Weighted cluster bounds for the Hubbard model on the square-kagome lattice at n = 11/12

Spin-½ electrons move on an infinite two-dimensional lattice with sites A, B, C, D, E and F in each cell. Each cell's bonds, with the far end's cell offset in brackets, are of two types:
  α: A–B, A–C, B–D, C–D
  β: A–E, A–F, B–E, C–F, E–C(1,0), E–D(1,0), F–B(0,1), F–D(0,1)
Each site has four bonds.

  H = −Σ_bonds t T_ij + Σ_sites U d_i,

with T_ij = Σ_σ (c†_iσ c_jσ + h.c.), n_i = n_i↑ + n_i↓ and d_i = n_i↑ n_i↓. Here t = 1 and U = 4. There are n = 11/12 electrons per site, or 11/2 per cell, and e is the ground-state energy per site. How well do clusters of 2 to 8 sites, and stars, bound e from below?

Bounds are rounded outwards (lower ones down, upper ones up), and levels are rounded down unless marked “about”. Unless stated otherwise, gaps and percentages come from the printed numbers.

Single bonds. Sharing each site's terms equally among its bonds writes H − μ Σ n_i, with μ = −2.2, as a sum of two-site operators h.
  α, 4 per cell (1 = A, 2 = B): h = −T_12 + (d_1 + d_2) + 0.55(n_1 + n_2). Its covalent and even ionic singlets form [[1.1, −2], [−2, 2.1]]. With N = 0 to 4 electrons the lowest levels are 0, −0.45, 1.6 − 0.5√17 ≥ −0.4616, 1.65 and 4.2.
  β, 8 per cell (1 = A, 2 = E): the same h as α.
A cell has ⟨Σ n_i⟩ = 5.5, so e ≥ [4 × (−0.4616) + 8 × (−0.4616) − 2.2 × 5.5]/6 ≥ −2.9399.

Stars. Give each site its own terms, with μ = 1.5, and half of each of its bonds. Its neighbours then enter through a single orbital 2, with hopping ½√(Σt²).
  A, B, C and D: Σt² = 4 × 1², so h = −T_12 + 4 d_1 − 1.5 n_1, with lowest levels 0, −2, −2.7576, −0.25 − 0.25√41 ≥ −1.8508 and 1 for N = 0 to 4.
  E and F: Σt² = 4 × 1², so h = −T_12 + 4 d_1 − 1.5 n_1, with lowest levels 0, −2, −2.7576, −0.25 − 0.25√41 ≥ −1.8508 and 1 for N = 0 to 4.
So e ≥ [4 × (−2.7576) + 2 × (−2.7576) + 1.5 × 5.5]/6 = −1.3826.

Upper bounds come from trial states. Uncorrelated sites, filled at random so as to minimize just the on-site terms, have energy 0. A Hartree–Fock state (local spins up to 0.16, a net spin of 0.04 per site) gives e ≤ −0.9465. Separate strips holding 11/12 of the bonds, in matrix-product states of bond dimension 120, give e ≤ −1.0033. A gap is the distance from a lower bound to −1.0033, relative to the energy 1.0033 gained over the uncorrelated sites.

Anderson's clusters. Averaging a ground state over the lattice's symmetries keeps its energy and gives equivalent terms equal means. The equivalent sites are A ~ B ~ C ~ D and E ~ F. So if a cluster operator h has the same total coefficient, for each type of term, as one cell of H − μ Σ n_i, then 6e − 5.5μ = ⟨h⟩, which is at least the lowest level λ of h over all sectors of particle number and Sᶻ. Each bound has its own best μ, and a cluster's means refer to a mixture of the lowest states of h with the right density. The table gives the lower bound on e when each total is shared equally, and when the shares are optimized. Sites are named by position, so B10 is site B of cell (1,0).
row | sites | shape | bonds | largest sector | equal weights | optimized | gap | seconds
(a) | A00 B00 E00 | triangle | 1α 2β | 9 | −1.5322 | −1.5322 | 53% | <0.1
(b) | A00 B00 C00 E00 | triangle, one dangling site | 2α 2β | 36 | −1.7954 | −1.5322 | 53% | 0.1
(c) | A00 B00 C00 D00 E00 | triangle, 4-ring | 4α 2β | 100 | −1.7509 | −1.5322 | 53% | 0.2
(d) | A00 B00 C00 E00 F00 | two triangles | 2α 4β | 100 | −1.4968 | −1.4252 | 42% | 0.1
(e) | A00 B00 C00 D00 E00 F00 | two triangles, 4-ring | 4α 4β | 400 | −1.5924 | −1.4252 | 42% | 0.4
(f) | E01 F10 A11 B11 C11 D11 E11 | three triangles, 4-ring | 4α 6β | 1225 | −1.4496 | −1.3759 | 37% | 1
(g) | E01 F10 A11 B11 C11 D11 E11 F11 | four triangles, 4-ring | 4α 8β | 4900 | −1.3354 | −1.3354 | 33% | 1
With equal weights (b), (c) and (e) each lose to some smaller cluster.

Number the sites as listed, from 1. Row (b) has bonds α 12 13, β 14 24. Its optimized weights, at μ = 3.11, round to
  h = −4 T_12 − 4 T_14 − 4 T_24 + 8 d_1 + 8 d_2 + 8 d_4 − 6.22 n_1 − 6.22 n_2 − 6.22 n_4.
With 0, 1, 2, … electrons the lowest levels are about 0.00, −14.22, −26.296, −26.298, −26.298, −26.298, −24.88, −19.10, −13.32. The proved minimum gives e ≥ [−26.2981 + 3.11 × 5.5]/6 ≥ −1.5322.

Row (d) has bonds α 12 13, β 14 15 24 35. Its optimized weights, at μ = 2.13, round to
  h = −4(T_12 + T_13)/2 − 6.52(T_14 + T_15)/2 − 1.48(T_24 + T_35)/2 + 12.89 d_1 + 3.11(d_2 + d_3)/2 + 8(d_4 + d_5)/2 − 5.96 n_1 − 2.56(n_2 + n_3)/2 − 4.26(n_4 + n_5)/2.
The levels are about 0.00, −9.93, −16.58, −18.68, −20.269, −20.264, −20.01, −18.97, −17.34, −11.67, −1.56. The proved minimum gives e ≥ [−20.2688 + 2.13 × 5.5]/6 ≥ −1.4257. A separate certificate, not shown, has less rounded coefficients, and its own minimum over all particle numbers gives −1.4252.

Row (f) has bonds α 34 35 46 56, β 15 16 24 26 37 47. In its certificate, at μ = 1.95, h is the sum over rows of the coefficient times the average of the operators.
operators | equal share | mean at equal shares (uncertified) | optimized coefficient, rounded
T_ij on α bonds, total −4:
  T_34, T_56 | 1/2 | 0.60 | −2
  T_35 | 1/4 | 0.86 | 0
  T_46 | 1/4 | 0.66 | −2
T_ij on β bonds, total −8:
  T_15, T_37 | 1/3 | 1.26 | −0.37
  T_16, T_47 | 1/3 | 1.04 | −3.28
  T_24, T_26 | 1/3 | 1.17 | −4.35
d_i on A, B, C and D, total 16:
  d_3, d_5 | 1/2 | 0.15 | 0.81
  d_4, d_6 | 1/2 | 0.14 | 15.19
d_i on E and F, total 8:
  d_1, d_7 | 2/3 | 0.12 | 2.94
  d_2 | 1/3 | 0.13 | 5.06
n_i on A, B, C and D, total −7.8:
  n_3, n_5 | 1/2 | 0.97 | −0.69
  n_4, n_6 | 1/2 | 0.90 | −7.11
n_i on E and F, total −3.9:
  n_1, n_7 | 2/3 | 0.87 | −1.59
  n_2 | 1/3 | 0.90 | −2.31
The levels are about 0.00, −7.81, −14.11, −16.24, −17.95, −18.68, −18.980, −18.981, −18.950, −18.63, −18.12, −15.30, −11.84, −6.03, 0.60. The proved minimum gives e ≥ [−18.9807 + 1.95 × 5.5]/6 ≥ −1.3760. A separate certificate with less rounded coefficients gives −1.3759. Equal weights let ⟨T_35⟩ exceed ⟨T_34⟩ by 0.26, and the optimum brings both to about 0.68.

Reweighting (f) gains 0.0737, or 17% of its gap at equal weights. By the unrounded bounds of separate runs, reweighting only T_ij gives 34% of that gain, only n_i gives 5% and only d_i gives 1%. Reweighting all but T_ij gives 8%, all but n_i gives 49% and all but d_i gives 39%.

The gap 0.3726 of (f) splits among the terms of H by the difference of their uncertified means:
term | coefficient per site | mean in the bound | in the best trial state | part of the gap
T_ij on α bonds | −2/3 | 0.6777 | 0.7127 | −0.023
T_ij on β bonds | −4/3 | 1.0815 | 0.7463 | 0.447
d_i on A, B, C and D | 8/3 | 0.1300 | 0.1195 | −0.028
d_i on E and F | 4/3 | 0.1284 | 0.1111 | −0.023

Result: −1.3354 ≤ e ≤ −1.0033, a gap of 33%. The lower bound comes from row (g), by a separate certificate that is not shown. The best mean-field energy found, −0.9465, is too high by 0.0568 to 0.3889.